Thermal correlation of the spin-½ XXZ model on the comb at T = 6

The infinite comb has sites A and B in each cell (x). With a bare letter meaning cell 0, the bonds of type 1 are the translates of A–A(1); those of type 2 are the translates of A–B. Each site has Pauli matrices X, Y, Z, and H is the sum of −XᵢXⱼ − YᵢYⱼ − (1/2) ZᵢZⱼ over bonds of type 1 and −(1/2) XᵢXⱼ − (1/2) YᵢYⱼ − (1/4) ZᵢZⱼ over bonds of type 2. Bound ⟨X₁X₂⟩, where spin 1 is on A and spin 2 is on A(1), in any equilibrium state at temperature T = 6 that has all of H's symmetries.

Bounds are rounded outwards (lower ones down, upper ones up), unless marked "about". Gaps come from the printed numbers.

In equilibrium no local operator a can lower the free energy, which gives the energy–entropy balance ⟨a†[H,a]⟩/T ≥ ⟨a†a⟩ ln(⟨a†a⟩/⟨aa†⟩). The right side is convex, and so at least its tangent (1 + t)⟨a†a⟩ − c⟨aa†⟩ whenever c ≥ eᵗ.

Number the nearby sites 3 = A(−1), 4 = B, 5 = A(2), 6 = B(1). Then [H, X₁] = 2iZ₁Y₂ + 2iZ₁Y₃ − iY₁Z₂ − iY₁Z₃ + iZ₁Y₄ − (1/2)iY₁Z₄ and [H, Z₁] = 2iY₁X₂ + 2iY₁X₃ − 2iX₁Y₂ − 2iX₁Y₃ + iY₁X₄ − iX₁Y₄, and so on. Symmetry, with complex conjugation, reduces the averages needed below to m₁ = ⟨X₁X₂⟩, m₂ = ⟨Z₁Z₂⟩, m₃ = ⟨X₁X₄⟩, m₄ = ⟨Z₁Z₄⟩, m₅ = ⟨Z₂Z₃⟩, m₆ = ⟨Z₂Z₄⟩, m₇ = ⟨X₂X₃⟩ and m₈ = ⟨X₂X₄⟩. Each inequality is scaled to whole numbers.

For a lower bound:
a = X₁X₂ − Y₁Y₂ has ⟨a†a⟩ = 2 + 2m₂, ⟨aa†⟩ = 2 + 2m₂ and ⟨a†[H,a]⟩ = 8m₁ + 4m₂ + 4m₃ + 2m₄ + 4m₅ + 2m₆, and with t = 0, c = 1 gives 4m₁ + 2m₂ + 2m₃ + m₄ + 2m₅ + m₆ ≥ 0.
a = X₁X₂ + Y₁Y₂ − Z₁Z₂ has ⟨a†a⟩ = 3 + 4m₁ − 2m₂, ⟨aa†⟩ = 3 + 4m₁ − 2m₂ and ⟨a†[H,a]⟩ = 16m₁ + 4m₂ + 8m₃ + 2m₄ − 4m₅ − 2m₆ + 16m₇ + 8m₈, and with t = 0, c = 1 gives 8m₁ + 2m₂ + 4m₃ + m₄ − 2m₅ − m₆ + 8m₇ + 4m₈ ≥ 0.
a = X₂ + X₁ − iY₁Z₂ − iZ₁Y₂ has ⟨a†a⟩ = 4 + 4m₂, ⟨aa†⟩ = 4 + 8m₁ − 4m₂ and ⟨a†[H,a]⟩ = −4 + 16m₁ + 8m₃ + 2m₄ + 4m₅ + 2m₆, and with t = 0, c = 1 gives −2 + 32m₁ − 24m₂ + 4m₃ + m₄ + 2m₅ + m₆ ≥ 0.
a = Z₂ − iX₁Y₂ + iY₁X₂ − Z₁ has ⟨a†a⟩ = 4 − 8m₁ − 4m₂, ⟨aa†⟩ = 4 + 8m₁ − 4m₂ and ⟨a†[H,a]⟩ = −16 + 48m₁ + 20m₂ + 8m₃ + 2m₄ − 4m₅ − 2m₆ − 16m₇ − 8m₈, and with t = 0, c = 1 gives −8 + 72m₁ + 10m₂ + 4m₃ + m₄ − 2m₅ − m₆ − 8m₇ − 4m₈ ≥ 0.
The positive operator (1 − X₁X₄)(1 − Y₁Y₄) gives 1 − 2m₃ − m₄ ≥ 0.
Added with weights 7, 5, 3, 5, 19, these make −27 + 524m₁ + 2m₂ + 28m₃ + m₄ ≥ 0. As no m exceeds 1 in size, m₁ ≥ −1/131, about −0.008.

For an upper bound:
a = X₁X₂ + Y₁Y₂ + Z₁Z₂ has ⟨a†a⟩ = 3 − 4m₁ − 2m₂, ⟨aa†⟩ = 3 − 4m₁ − 2m₂ and ⟨a†[H,a]⟩ = 16m₁ + 4m₂ + 8m₃ + 2m₄ − 4m₅ − 2m₆ − 16m₇ − 8m₈, and with t = 0, c = 1 gives 8m₁ + 2m₂ + 4m₃ + m₄ − 2m₅ − m₆ − 8m₇ − 4m₈ ≥ 0.
a = X₂ + X₁ + iY₁Z₂ has ⟨a†a⟩ = 3 + 4m₁ − 2m₂, ⟨aa†⟩ = 3 + 2m₂ and ⟨a†[H,a]⟩ = 2 + 16m₁ + 2m₂ + 5m₃ + (3/2)m₄ − 2m₅ − m₆ + 4m₇ + 2m₈, and with t = 1/2, c = 5/3 gives 10 − 40m₁ + 80m₂ + 10m₃ + 3m₄ − 4m₅ − 2m₆ + 8m₇ + 4m₈ ≥ 0.
a = Z₂ + iX₁Y₂ − iY₁X₂ − Z₁ has ⟨a†a⟩ = 4 + 8m₁ − 4m₂, ⟨aa†⟩ = 4 − 8m₁ − 4m₂ and ⟨a†[H,a]⟩ = 16 + 48m₁ − 12m₂ + 8m₃ + 2m₄ − 4m₅ − 2m₆ + 16m₇ + 8m₈, and with t = 3/2, c = 9/2 gives 32 − 144m₁ − 30m₂ + 4m₃ + m₄ − 2m₅ − m₆ + 8m₇ + 4m₈ ≥ 0.
The positive operator (1 + Z₂Z₄)(1 + Z₁Z₄) gives 1 + m₂ + m₄ + m₆ ≥ 0.
The positive operator (1 − X₁X₄)(1 − Y₁Y₄) gives 1 − 2m₃ − m₄ ≥ 0.
Added with weights 9, 2, 7, 19, 41, these make 304 − 1016m₁ − 13m₂ + 2m₃ − 40m₅ − m₆ ≥ 0. As no m exceeds 1 in size, m₁ ≤ 45/127, about 0.354.

Imposing this for every a on k connected sites, at 12 equally spaced t up to ±0.6875, with stationarity and positive density matrices on k + 1 sites, is a semidefinite program. Gaps are relative to a 14-site cluster's uncertified 0.15.
k | shapes of k sites | unknown averages | m₁ ≥ | m₁ ≤ | gap | time
1 | 2 | 4 | −0.252 | 1.000 | 835% | 0.4 s
2 | 2 | 8 | 0.083 | 0.267 | 123% | 0.2 s
3 | 2 | 51 | 0.114 | 0.195 | 54% | 1 s

At k = 3, the range is [−0.697, 0.697] without the balance inequalities, [0.113, 0.340] with only the negative t, [0.097, 0.196] with only the positive t, and [0.113, 0.200] with four t up to ±0.5625. Leaving out stationarity changes neither end by as much as 0.001. At other temperatures, with the t spaced to suit, it is [0.038, 0.044] at T = 24, [0.070, 0.089] at T = 12, [0.152, 0.409] at T = 3 and [0.162, 0.641] at T = 3/2.